Bound states of a waveguide link with two leads

· · · ↑ · · · ·
· · · A B · · ·
← C · · D E F G
· H I J K · · ·
· L · M N · · ·

A to N are unit squares. Each arrow continues its row or column to infinity. With hard walls, bound the eigenvalues λₙ of −∇² below the continuum.

Bounds are rounded outwards (lower ones down, upper ones up). Gaps and binding energies come from the printed numbers.

The leads are 1 wide, so the continuum's edge is π² = 9.869604. Hersch's method gives each shared border its own number p, and adds p∫ψ² over that border to the energy on one side and −p∫ψ² on the other, which changes nothing in total. Each piece then separates into intervals with these Robin coefficients at their ends (∞ at walls), and λ₁ is at least the lowest piece's level. The table gives each interval's two coefficients and its ground state, with rounded constants and coordinates measured within the piece, and adds up the exact levels, each rounded down.

piece | x ends: ground state | y ends: ground state | level ≥
A | (∞, −1.4): sinh(1.14x) | (∞, 2.39): sin(2.36y) | −1.31 + 5.57 = 4.26
B | (1.4, ∞): sin(2.15(1−x)) | (−1.1, ∞): sinh(0.553(1−y)) | 4.61 − 0.31 = 4.30
C | (2.39, ∞): sin(2.36(1−x)) | (−1.4, ∞): sinh(1.14(1−y)) | 5.57 − 1.31 = 4.26
D | (∞, 2.4): sin(2.36x) | (−1.2, 1.1): cosh(1.21(1−y) + 1.5) | 5.58 − 1.47 = 4.11
E | (−2.4, 2.4): exp(−2.4x) | (∞, ∞): sin(πy) | −5.76 + 9.86 = 4.10
F | (−2.4, 2.4): exp(−2.4x) | (∞, ∞): sin(πy) | −5.76 + 9.86 = 4.10
G | (−2.4, ∞): sinh(2.36(1−x)) | (∞, ∞): sin(πy) | −5.56 + 9.86 = 4.30
H | (∞, −0.5): sin(1.17x) | (2.4, 1.4): cos(1.66y − 0.96) | 1.35 + 2.76 = 4.11
I | (0.5, −2.3): cosh(2.33x + 0.22) | (∞, ∞): sin(πy) | −5.43 + 9.86 = 4.43
J | (2.3, −0.3): sin(0.877x + 0.36) | (0.5, ∞): sin(1.84(1−y)) | 0.76 + 3.37 = 4.13
K | (0.3, ∞): sin(1.74(1−x)) | (0.2, 1.2): cos(1.04y − 0.19) | 3.03 + 1.09 = 4.12
L | (∞, ∞): sin(πx) | (∞, −2.4): sinh(2.36y) | 9.86 − 5.56 = 4.30
M | (∞, 0.2): sin(1.69x) | (∞, −0.5): sin(1.17y) | 2.85 + 1.35 = 4.20
N | (−0.2, ∞): sin(1.43(1−x)) | (∞, −0.2): sin(1.43y) | 2.05 + 2.05 = 4.10

The leads at A and C, with p = −2.39, have π² − 2.39² ≥ 4.15. So λ₁ ≥ 4.10.

Cutting off a lead 1.5 widths down with a Robin wall of coefficient κ leaves a tail that costs at least its threshold minus κ². So λₙ is at least the smaller of that and the cut region's n-th level, which finite elements bound by Lehmann–Goerisch. The same functions, with tails that decay at the rate κ, give upper bounds. Binding is the edge minus the upper bound.

n | κ | lower | upper | binding/edge | gap/binding
1 | 2.325 | 4.46227 | 4.46230 | 54.8% | 0.00055%
2 | 1.536 | 7.50850 | 7.50873 | 23.9% | 0.0097%
3 | 1.478 | 7.68352 | 7.68378 | 22.1% | 0.012%
4 | 0.8408 | 9.16187 | 9.16232 | 7.17% | 0.064%

Neumann cuts at the arrows' tails leave level 5 at or above 9.878, so exactly four levels lie below the edge. The maps give the trial probabilities in percent (uncertified), with the sign of ψ, or ± where both signs matter.

n = 1, with under 1% in the leads:
 ·  · <1 <1  ·  ·  ·
<1  ·  ·  2 <1 <1 <1
<1  1 28 28  ·  ·  ·
<1  · 21 20  ·  ·  ·

n = 2, with 2% in the leads:
  ·   ·  +8 +21   ·   ·   ·
 −1   ·   · +45 +10  <1  <1
 −2  −1  −1  +6   ·   ·   ·
 <1   ·  −2  −1   ·   ·   ·

n = 3, with 4% in the leads:
  ·   ·  +1  +1   ·   ·   ·
+20   ·   ·  +2  <1  <1  <1
+52 +13  <1  <1   ·   ·   ·
 +6   ·  <1  −1   ·   ·   ·

n = 4, with 22% in the leads:
  ·   · +36 +14   ·   ·   ·
 <1   ·   · −11  −5  −1  <1
 <1  <1  ±1  −7   ·   ·   ·
 <1   ·  +3  <1   ·   ·   ·